The transverse-field Ising model on a polyhedron of 2 triangles, 3 quadrilaterals and 2 pentagons, at Γ = 1

With Pauli matrices on 9 sites, H = C − Γ Σ Xᵢ and C = Σ J ZᵢZⱼ over 14 bonds:
J = 1 on 1–2, 1–4, 1–5, 2–3, 2–8, 3–4, 3–7, 4–5, 5–6, 5–9, 6–7, 6–9, 7–8, 8–9
Bound the lowest energy E₀.

Bounds are rounded outwards (lower ones down, upper ones up), and the values g(b) are rounded down before they are summed. Errors come from the printed bounds.

C is least, −10, in 4 configurations, such as {1,3,6,8} down, which frustrates 4–5, 5–9. So −10 − 9×1 = −19 ≤ E₀ ≤ −10. Give each site half of its bonds' energy, of size at most ½Σ|J|. Xᵢ anticommutes with that, so E₀ ≥ −8×√(1² + 1.5²) − √(1² + 2²) ≥ −16.659. That ignores frustration. Sharing out only 0.65C, and bounding the rest by C's minimum, E₀ ≥ −0.35×10 − 8×√(1² + 0.975²) − √(1² + 1.3²) ≥ −16.314.

No off-diagonal element is positive, so E₀ ≥ min Hψ/ψ over configurations, for any ψ > 0 (Barta). Take ψ = r^(C/2) with r = 0.693. If flipping site i raises C by 2bᵢ, then Hψ/ψ = Σ g(bᵢ) with g(b) = −b/2 − 0.693ᵇ, which is at least −2.231 at b = 4, −1.833 at 3, −1.481 at 2, −1.193 at 1, −1 at 0, −0.944 at −1, −1.083 at −2, −1.505 at −3, −2.336 at −4. The worst configuration at each value of C:
C | configurations | down spins of the worst | Hψ/ψ
−10 | 4 | {1,3,6,8} | 6g(3) + 2g(1) + g(0) ≥ −14.384
−8 | 8 | {2,4,5,7} | 4g(3) + g(2) + 3g(1) + g(−1) ≥ −13.336
−6 | 24 | {2,5,7} | g(4) + 2g(3) + 4g(1) + 2g(−1) ≥ −12.557
−4 | 72 | {2,4,7} | 4g(3) + 2g(1) + g(−1) + g(−2) + g(−3) ≥ −13.25
−2 | 106 | {1,3,5} | 2g(3) + g(2) + 2g(1) + 3g(−1) + g(−3) ≥ −11.87
0 | 104 | {2,5} | g(4) + g(3) + g(1) + 5g(−1) + g(−3) ≥ −11.482
2 | 88 | {2,7} | 2g(3) + 2g(1) + 2g(−1) + 2g(−3) + g(−4) ≥ −13.286
4 | 56 | {1,5} | g(2) + 2g(1) + 3g(−1) + 3g(−3) ≥ −11.214
6 | 32 | {5} | g(4) + 4g(−1) + 4g(−3) ≥ −12.027
8 | 16 | {2} | g(3) + 3g(−1) + 4g(−3) + g(−4) ≥ −13.021
14 | 2 | {} | 8g(−3) + g(−4) ≥ −14.376
So Barta's bound is E₀ ≥ −14.384.

The eigenvector certifies −12.91610 ≤ E₀ ≤ −12.91609. It has mean X ≈ 0.55, and weight ≈ 0.56 on the 4 minima of C. Optimized Barta and Rayleigh bounds, with sizes counted after symmetry, and errors from that upper end relative to the 2.91609 that it gains below −10:
  log ψ ∝ C (1 parameter): −14.383 (50%) and −12.511 (14%)
  a weight per bond (5 parameters): −13.994 (37%) and −12.650 (9.1%)
  + ZᵢZⱼ at distance 2 (11 parameters): −13.202 (9.8%) and −12.865 (1.8%)
  + all ZᵢZⱼ (12 parameters): −13.115 (6.8%) and −12.878 (1.3%)
  + any function of each bᵢ (16 parameters): −13.024 (3.7%) and −12.899 (0.59%)
Minimizing ⟨H⟩ subject only to ⟨O†O⟩ ≥ 0 needs no enumeration. It gives −13.362 (15%; 39 moments) with O spanned by 1 and single Paulis, −13.354 (15%; 83 moments) with bond ZZ too and −12.955 (1.3%; 505 moments, 0.3 s) with all bond strings.

The two simple lower bounds at other fields, each retuned, with wC shared out among the sites and the rest bounded by C's minimum:
Γ | w | anticommutation ≥ | r | Barta ≥ | E₀ ≤
0.25 | 0.15 | −11.59 | 0.47 | −10.65 | −10.37
3 | 1 | −30.44 | 0.8581 | −29.53 | −28.13
10 | 1 | −91.10 | 0.9522 | −90.85 | −90.34